Example 1. Bounds on the energy as C5–H12 changes: [3]dendralene, in the valence orbitals of 6-31G

[3]dendralene (C₆H₈, SMILES C=CC(=C)C=C, with its heavy atoms numbered from the left). Its nuclei are fixed at these points, in Å:
C1 0.274 −1.101 −1.643
C2 −0.219 −1.182 −0.415
C3 −0.001 −0.204 0.652
C4 −0.003 −0.603 1.929
C5 0.219 1.208 0.333
C6 −0.27 1.841 −0.725
H7 0.879 −0.27 −1.963
H8 0.104 −1.878 −2.37
H9 −0.783 −2.059 −0.122
H10 0.178 0.084 2.738
H11 −0.187 −1.628 2.202
H12 0.782 1.762 1.074
H13 −0.873 1.341 −1.463
H14 −0.099 2.893 −0.88
We keep 32 electrons in 32 localized RHF/6-31G valence orbitals, freeze 12 core electrons and leave out everything beyond the span of the intrinsic atomic orbitals (built on a minimal ANO-RCC basis). They are 16 filled and 16 empty valence. We vary C5–H12, and find the orbitals anew at each point.

At each point H is the Hamiltonian in those orbitals, defined by its integrals rounded to doubles, and E₀ is its lowest singlet energy, in this finite basis and not the continuum. Energies are in millihartree, measured from −231.71294 hartree. Hartree–Fock means the solution that our iterations reach, which need not be the lowest. Bounds are proved, rounding errors included, and other numbers are only computed. The bounds are rounded outwards, and the windows between them come from the printed numbers. A solve can stop short of its optimum, usually by under 0.1 millihartree, so two solves of the same program can differ slightly.

A lower bound L comes from a semidefinite program that writes H − L as a sum of squares, plus terms that vanish at this electron number and spin. The P, Q and G conditions supply the squares O†O in which O is a sum of terms a_p a_q (P), of terms a†_p a†_q (Q), or of terms a†_p a_q and a constant (G). The T2′ condition supplies (C + u)†(C + u) + (C + v)(C + v)†, whose three-body parts cancel. Here C is a sum of cubic terms a†_p a_q a_r, and u and v are sums of single annihilators. The T1 condition supplies C†C + CC† with C a sum of terms a_p a_q a_r. For a singlet, T1 and T2′ each split by the spin of C, into a doublet and a quartet part. The quartet part of T2′ has no u or v, so it is plain T2. The dual program minimizes the energy over one- and two-electron density matrices that give the vanishing terms a zero mean and no allowed square a negative one. No real state need have these relaxed density matrices. A square's mean is a quadratic form in its coefficients, so each condition says that this form's matrix has no negative eigenvalue. To write it, we normal-order the terms with respect to Hartree–Fock, and count distinct products of spin-orbital operators as orthonormal.

In the tables of lower bounds, each row adds its own conditions to P, Q and G. T2′ there means its doublet part. Some rows restrict the index triples pqr of C, but not u and v. Occupied means filled in Hartree–Fock. Before the bound comes the lowest eigenvalue of the added matrix at the relaxed density matrices of P, Q and G (in the last row, of T1 and the T2 quartet at those of T2′), in thousandths. A negative eigenvalue is a violation, and any above −0.05 is shown as 0.

Upper bounds come from selected-CI trial states of up to about a million determinants. For each state we try two or more choices of orbitals and starting point, suggested by a rough solve with the whole T2′ doublet, and keep the most promising. The number in brackets after each upper bound is the state's second-order perturbation correction, which estimates how far the bound is from the truth, unless the search has missed a lower state. Where a second-order correction has too many terms to sum, we estimate it from a random sample of them. After the rough solve, each solve starts near the trial state's density matrices or from an earlier solution, so a relaxed value that hardly affects the lower bound can stay too close to the trial state's.

To gauge the correlation, we look at some of the strongest pair excitations, which move both electrons of a filled orbital i to an empty one a. Each couples to Hartree–Fock by K = (ia|ia) and lies Δ above it, so mixing in that one alone changes the energy by Δ/2 − √(Δ²/4 + K²). We also test some standard approximations, for the same H, against the bounds, and round them towards the bounds. The Hartree–Fock and coupled-cluster equations have several solutions, and we give the ones that our iterations reach. Our Hartree–Fock solution need not be the lowest, and the approximations' errors depend on it. A leading U means that the method starts from unrestricted Hartree–Fock. Such a method mixes spins, so it may describe a lower state of another spin. We seek an unrestricted Hartree–Fock solution from ten random starts, go on with the most promising, and give it wherever it converges to more than 0.1 below the restricted one. We discard a search that doesn't converge, even if it has already gone far lower.

At 1.08 Å.
Hartree–Fock gives 0.0, and unrestricted −3.2 with ⟨S²⟩ = 0.43.
Pair excitations: π(C5–C6) → π*(C5–C6) has K = 136 and Δ = 678, which give −26.3; π(C3–C4) → π*(C3–C4) has K = 133 and Δ = 714, which give −24.0.
Approximations: MP2 −325.3, CCSD −405.1, CCSD(T) −409.3, UMP2 −301.8, UCCSD −403.7, UCCSD(T) −408.9.
The trial state has the natural occupations …, 1.92, 1.90, 0.11, 0.08, …, and gives E₀ ≤ −405.1 (−5.2).
conditions | T2′ triples | lowest eigenvalue | E₀ ≥ | window
P, Q and G alone | 0 | – | −571.8 | 166.7
T1 | – | −16.3 | −490.7 | 85.6
T2 quartet | – | −17.5 | −500.7 | 95.6
T2′ with at least two indices occupied | 16384 | −51.4 | −453.6 | 48.5
T2′ in full | 32768 | −66.4 | −415.4 | 10.3
T2′, T1 and the T2 quartet | – | 0 | −415.4 | 10.3
Too high: MP2 by at least 79.8, UMP2 by at least 103.3 and UCCSD by at least 1.4. Between the bounds or within 0.1 of them: CCSD, CCSD(T) and UCCSD(T).

At 1.25 Å, where the nuclei that differ from the full geometry above are at H12 0.868 1.847 1.189.
Hartree–Fock gives 15.4, and unrestricted 12.0 with ⟨S²⟩ = 0.45.
Pair excitations: π(C5–C6) → π*(C5–C6) has K = 137 and Δ = 678, which give −26.6; π(C1–C2) → π*(C1–C2) has K = 136 and Δ = 679, which give −26.2.
Approximations: MP2 −314.5, CCSD −395.7, CCSD(T) −400.2, UMP2 −290.1, UCCSD −394.3, UCCSD(T) −399.7.
The trial state has the natural occupations …, 1.92, 1.90, 0.11, 0.08, …, and gives E₀ ≤ −395.7 (−5.4).
conditions | T2′ triples | lowest eigenvalue | E₀ ≥ | window
P, Q and G alone | 0 | – | −564.6 | 168.9
T1 | – | −16.7 | −482.9 | 87.2
T2 quartet | – | −18.0 | −493.1 | 97.4
T2′ with at least two indices occupied | 16384 | −52.3 | −445.7 | 50.0
T2′ in full | 32768 | −67.6 | −406.4 | 10.7
T2′, T1 and the T2 quartet | – | 0 | −406.4 | 10.7
Too high: MP2 by at least 81.2, UMP2 by at least 105.6 and UCCSD by at least 1.4. Between the bounds or within 0.1 of them: CCSD, CCSD(T) and UCCSD(T).

At 1.55 Å, where the nuclei that differ from the full geometry above are at H12 1.024 2.001 1.393.
Hartree–Fock gives 71.8, and unrestricted 67.5 with ⟨S²⟩ = 0.52.
Pair excitations: σ(C5–H12) → σ*(C5–H12) has K = 163 and Δ = 926, which give −27.9; π(C5–C6) → π*(C5–C6) has K = 137 and Δ = 676, which give −26.7.
Approximations: MP2 −266.7, CCSD −351.6, CCSD(T) −356.5, UMP2 −238.7, UCCSD −349.8, UCCSD(T) −355.8.
The trial state has the natural occupations …, 1.92, 1.90, 0.11, 0.08, …, and gives E₀ ≤ −351.5 (−5.7).
conditions | T2′ triples | lowest eigenvalue | E₀ ≥ | window
P, Q and G alone | 0 | – | −524.3 | 172.8
T1 | – | −18.4 | −442.1 | 90.6
T2 quartet | – | −19.2 | −452.6 | 101.1
T2′ with at least two indices occupied | 16384 | −53.8 | −404.9 | 53.4
T2′ in full | 32768 | −69.8 | −363.2 | 11.7
T2′, T1 and the T2 quartet | – | 0 | −363.2 | 11.7
Too high: MP2 by at least 84.8, UMP2 by at least 112.8 and UCCSD by at least 1.7. Between the bounds or within 0.1 of them: CCSD, CCSD(T) and UCCSD(T).

At 1.85 Å, where the nuclei that differ from the full geometry above are at H12 1.18 2.154 1.599.
Hartree–Fock gives 130.3, and unrestricted 113.6 with ⟨S²⟩ = 1.02.
Pair excitations: σ(C5–H12) → σ*(C5–H12) has K = 163 and Δ = 664, which give −37.9; π(C5–C6) → π*(C5–C6) has K = 138 and Δ = 675, which give −27.1.
Approximations: MP2 −217.5, CCSD −307.2, CCSD(T) −312.9, UMP2 −174.5, UCCSD −303.1, UCCSD(T) −310.2.
The trial state has the natural occupations …, 1.90, 1.87, 0.13, 0.10, …, and gives E₀ ≤ −307.2 (−6.4).
conditions | T2′ triples | lowest eigenvalue | E₀ ≥ | window
P, Q and G alone | 0 | – | −484.0 | 176.8
T1 | – | −19.8 | −401.5 | 94.3
T2 quartet | – | −20.2 | −412.5 | 105.3
T2′ with at least two indices occupied | 16384 | −56.3 | −365.0 | 57.8
T2′ in full | 32768 | −73.2 | −320.2 | 13.0
T2′, T1 and the T2 quartet | – | −0.1 | −320.2 | 13.0
Too high: MP2 by at least 89.7, UMP2 by at least 132.7 and UCCSD by at least 4.1. Between the bounds or within 0.1 of them: CCSD, CCSD(T) and UCCSD(T).

At 2.20 Å, where the nuclei that differ from the full geometry above are at H12 1.362 2.333 1.839.
Hartree–Fock gives 188.2, and unrestricted 137.1 with ⟨S²⟩ = 1.38.
Pair excitations: σ(C5–H12) → σ*(C5–H12) has K = 163 and Δ = 506, which give −48.0; π(C5–C6) → π*(C5–C6) has K = 139 and Δ = 673, which give −27.6.
Approximations: MP2 −171.3, CCSD −267.7, CCSD(T) −275.2, UMP2 −141.0, UCCSD −262.0, UCCSD(T) −269.6.
The trial state has the natural occupations …, 1.90, 1.76, 0.24, 0.11, …, and gives E₀ ≤ −268.3 (−7.3).
conditions | T2′ triples | lowest eigenvalue | E₀ ≥ | window
P, Q and G alone | 0 | – | −449.8 | 181.5
T1 | – | −21.1 | −366.5 | 98.2
T2 quartet | – | −21.4 | −378.2 | 109.9
T2′ with at least two indices occupied | 16384 | −59.4 | −331.3 | 63.0
T2′ in full | 32768 | −77.6 | −282.8 | 14.5
T2′, T1 and the T2 quartet | – | −0.4 | −282.8 | 14.5
Too high: MP2 by at least 97.0, CCSD by at least 0.6, UMP2 by at least 127.3 and UCCSD by at least 6.3. Between the bounds or within 0.1 of them: CCSD(T) and UCCSD(T).

At 2.75 Å, where the nuclei that differ from the full geometry above are at H12 1.647 2.614 2.215.
Hartree–Fock gives 255.5, and unrestricted 150.6 with ⟨S²⟩ = 1.57.
Pair excitations: σ(C5–H12) → σ*(C5–H12) has K = 165 and Δ = 415, which give −57.6; π(C5–C6) → π*(C5–C6) has K = 140 and Δ = 671, which give −28.0.
Approximations: MP2 −124.8, CCSD −232.3, CCSD(T) −244.7, UMP2 −123.7, UCCSD −230.5, UCCSD(T) −236.6.
The trial state has the natural occupations …, 1.90, 1.55, 0.46, 0.11, …, and gives E₀ ≤ −233.7 (−8.8).
conditions | T2′ triples | lowest eigenvalue | E₀ ≥ | window
P, Q and G alone | 0 | – | −420.3 | 186.6
T1 | – | −22.5 | −336.1 | 102.4
T2 quartet | – | −28.5 | −348.3 | 114.6
T2′ with at least two indices occupied | 16384 | −62.2 | −303.7 | 70.0
T2′ in full | 32768 | −82.9 | −250.8 | 17.1
T2′, T1 and the T2 quartet | – | −0.2 | −250.8 | 17.1
Too high: MP2 by at least 108.9, CCSD by at least 1.4, UMP2 by at least 110.0 and UCCSD by at least 3.2. Between the bounds or within 0.1 of them: CCSD(T) and UCCSD(T).

The best bounds put the energy relative to 1.08 Å in these intervals.
point | at least | at most
1.25 Å | −1.3 | 19.7
1.55 Å | 41.9 | 63.9
1.85 Å | 84.9 | 108.2
2.20 Å | 122.3 | 147.1
2.75 Å | 154.3 | 181.7
They prove that the lowest of these points is 1.08 Å or 1.25 Å, but don't decide which.

Example 2. Bounds on the energy as C3–H9 changes: dimethylzinc, in the valence orbitals of 6-31G

The definitions and methods carry over from above, with every symbol now referring to this example.

Dimethylzinc (C₂H₆Zn, SMILES C[Zn]C, with its heavy atoms numbered from the left). Its nuclei are fixed at these points, in Å:
C1 0.011 2.042 0
Zn 0 0 0
C3 −0.011 −2.042 0
H4 0.518 2.442 −0.874
H5 0.518 2.442 0.874
H6 −0.996 2.45 0
H7 −0.518 −2.442 −0.874
H8 −0.518 −2.442 0.874
H9 0.996 −2.45 0
We keep 26 electrons in 23 localized RHF/6-31G valence orbitals, freeze 22 core electrons and leave out everything beyond the span of the intrinsic atomic orbitals (built on a minimal ANO-RCC basis, with the valence p shell on Zn). They are 13 filled and 10 empty valence. We vary C3–H9, and find the orbitals anew at each point.

Energies are in millihartree, measured from −1856.66855 hartree.

Our Hartree–Fock solution need not be the lowest, and the approximations' errors depend on it.

At 1.09 Å.
Hartree–Fock gives 0.0.
Pair excitations: σ(C1–H5) → σ*(C1–H5) has K = 156 and Δ = 1713, which give −14.1; σ(Zn–C3) → σ*(Zn–C3) has K = 98 and Δ = 1060, which give −9.0.
Approximations: MP2 −121.4, CCSD −160.0, CCSD(T) −161.2.
The trial state has the natural occupations …, 1.97, 1.96, 0.05, 0.02, …, and gives E₀ ≤ −161.6 (−0.15).
conditions | T2′ triples | lowest eigenvalue | E₀ ≥ | window
P, Q and G alone | 0 | – | −215.6 | 54.0
T1 | – | −12.6 | −184.0 | 22.4
T2 quartet | – | −9.9 | −186.7 | 25.1
T2′ with a repeated index | 1541 | −14.9 | −200.5 | 38.9
T2′ with q and r occupied | 3887 | −23.3 | −185.0 | 23.4
T2′ in full | 12167 | −36.0 | −162.9 | 1.3
T2′, T1 and the T2 quartet | – | 0 | −162.9 | 1.3
Too high: MP2 by at least 40.2, CCSD by at least 1.6 and CCSD(T) by at least 0.4.

At 1.25 Å, where the nuclei that differ from the full geometry above are at H9 1.147 −2.511 0.
Hartree–Fock gives 12.7.
Pair excitations: σ(C3–H9) → σ*(C3–H9) has K = 158 and Δ = 1327, which give −18.6; σ(C1–H4) → σ*(C1–H4) has K = 156 and Δ = 1712, which give −14.1.
Approximations: MP2 −112.3, CCSD −152.4, CCSD(T) −153.7.
The trial state has the natural occupations …, 1.96, 1.96, 0.05, 0.03, …, and gives E₀ ≤ −154.1 (−0.17).
conditions | T2′ triples | lowest eigenvalue | E₀ ≥ | window
P, Q and G alone | 0 | – | −209.1 | 55.0
T1 | – | −13.1 | −177.1 | 23.0
T2 quartet | – | −10.9 | −179.9 | 25.8
T2′ with a repeated index | 1541 | −16.6 | −194.6 | 40.5
T2′ with q and r occupied | 3887 | −24.4 | −178.4 | 24.3
T2′ in full | 12167 | −37.6 | −155.5 | 1.4
T2′, T1 and the T2 quartet | – | 0 | −155.5 | 1.4
Too high: MP2 by at least 41.8, CCSD by at least 1.7 and CCSD(T) by at least 0.4.

At 1.50 Å, where the nuclei that differ from the full geometry above are at H9 1.379 −2.605 0.
Hartree–Fock gives 55.2.
Pair excitations: σ(C3–H9) → σ*(C3–H9) has K = 157 and Δ = 928, which give −25.8; σ(C1–H4) → σ*(C1–H4) has K = 156 and Δ = 1712, which give −14.1.
Approximations: MP2 −75.3, CCSD −118.4, CCSD(T) −119.9.
The trial state has the natural occupations …, 1.96, 1.94, 0.06, 0.05, …, and gives E₀ ≤ −120.3 (−0.19).
conditions | T2′ triples | lowest eigenvalue | E₀ ≥ | window
P, Q and G alone | 0 | – | −176.4 | 56.1
T1 | – | −13.5 | −144.3 | 24.0
T2 quartet | – | −11.8 | −147.2 | 26.9
T2′ with a repeated index | 1541 | −18.9 | −161.6 | 41.3
T2′ with q and r occupied | 3887 | −25.6 | −146.3 | 26.0
T2′ in full | 12167 | −39.3 | −122.0 | 1.7
T2′, T1 and the T2 quartet | – | 0 | −122.0 | 1.7
Too high: MP2 by at least 45.0, CCSD by at least 1.9 and CCSD(T) by at least 0.4.

At 1.80 Å, where the nuclei that differ from the full geometry above are at H9 1.658 −2.719 0.
Hartree–Fock gives 110.3, and unrestricted 108.3 with ⟨S²⟩ = 0.22.
Pair excitations: σ(C3–H9) → σ*(C3–H9) has K = 156 and Δ = 647, which give −35.6; σ(C1–H6) → σ*(C1–H6) has K = 156 and Δ = 1712, which give −14.1.
Approximations: MP2 −26.6, CCSD −74.4, CCSD(T) −76.5, UMP2 −17.8, UCCSD −74.3, UCCSD(T) −76.3.
The trial state has the natural occupations …, 1.96, 1.88, 0.12, 0.05, …, and gives E₀ ≤ −77.0 (−0.20).
conditions | T2′ triples | lowest eigenvalue | E₀ ≥ | window
P, Q and G alone | 0 | – | −134.3 | 57.3
T1 | – | −14.3 | −102.3 | 25.3
T2 quartet | – | −12.7 | −105.5 | 28.5
T2′ with a repeated index | 1541 | −20.8 | −119.4 | 42.4
T2′ with q and r occupied | 3887 | −26.4 | −105.4 | 28.4
T2′ in full | 12167 | −41.1 | −78.8 | 1.8
T2′, T1 and the T2 quartet | – | 0 | −78.8 | 1.8
Too high: MP2 by at least 50.4, CCSD by at least 2.6, CCSD(T) by at least 0.5, UMP2 by at least 59.2, UCCSD by at least 2.7 and UCCSD(T) by at least 0.7.

At 2.15 Å, where the nuclei that differ from the full geometry above are at H9 1.982 −2.85 0.
Hartree–Fock gives 165.6, and unrestricted 138.8 with ⟨S²⟩ = 0.67.
Pair excitations: σ(C3–H9) → σ*(C3–H9) has K = 154 and Δ = 476, which give −45.5; σ(C3–H7) → σ*(C3–H7) has K = 158 and Δ = 1734, which give −14.3.
Approximations: MP2 21.2, CCSD −33.5, CCSD(T) −36.9, UMP2 25.6, UCCSD −33.5, UCCSD(T) −35.9.
The trial state has the natural occupations …, 1.96, 1.79, 0.21, 0.05, …, and gives E₀ ≤ −37.4 (−0.24).
conditions | T2′ triples | lowest eigenvalue | E₀ ≥ | window
P, Q and G alone | 0 | – | −96.3 | 58.9
T1 | – | −14.9 | −64.0 | 26.6
T2 quartet | – | −13.3 | −67.8 | 30.4
T2′ with a repeated index | 1541 | −21.5 | −80.9 | 43.5
T2′ with q and r occupied | 3887 | −26.7 | −68.8 | 31.4
T2′ in full | 12167 | −45.3 | −39.4 | 2.0
T2′, T1 and the T2 quartet | – | 0 | −39.4 | 2.0
Too high: MP2 by at least 58.6, CCSD by at least 3.9, CCSD(T) by at least 0.5, UMP2 by at least 63.0, UCCSD by at least 3.9 and UCCSD(T) by at least 1.5.

At 2.65 Å, where the nuclei that differ from the full geometry above are at H9 2.445 −3.037 0.
Hartree–Fock gives 225.7, and unrestricted 155.8 with ⟨S²⟩ = 0.90.
Pair excitations: σ(C3–H9) → σ*(C3–H9) has K = 154 and Δ = 365, which give −56.3; σ(C3–H8) → σ*(C3–H8) has K = 158 and Δ = 1734, which give −14.3.
Approximations: MP2 69.2, CCSD 3.3, CCSD(T) −3.7, UMP2 46.6, UCCSD 2.0, UCCSD(T) −0.9.
The trial state has the natural occupations …, 1.95, 1.60, 0.40, 0.05, …, and gives E₀ ≤ −3.1 (−0.30).
conditions | T2′ triples | lowest eigenvalue | E₀ ≥ | window
P, Q and G alone | 0 | – | −63.5 | 60.4
T1 | – | −15.5 | −31.0 | 27.9
T2 quartet | – | −13.5 | −35.4 | 32.3
T2′ with a repeated index | 1541 | −20.8 | −47.3 | 44.2
T2′ with q and r occupied | 3887 | −26.7 | −38.1 | 35.0
T2′ in full | 12167 | −51.2 | −5.3 | 2.2
T2′, T1 and the T2 quartet | – | 0 | −5.3 | 2.2
Too high: MP2 by at least 72.3, CCSD by at least 6.4, UMP2 by at least 49.7, UCCSD by at least 5.1 and UCCSD(T) by at least 2.2. Between the bounds or within 0.1 of them: CCSD(T).

The best bounds put the energy relative to 1.09 Å in these intervals.
point | at least | at most
1.25 Å | 6.1 | 8.8
1.50 Å | 39.6 | 42.6
1.80 Å | 82.8 | 85.9
2.15 Å | 122.2 | 125.5
2.65 Å | 156.3 | 159.8
They prove that 1.09 Å is the lowest of these points.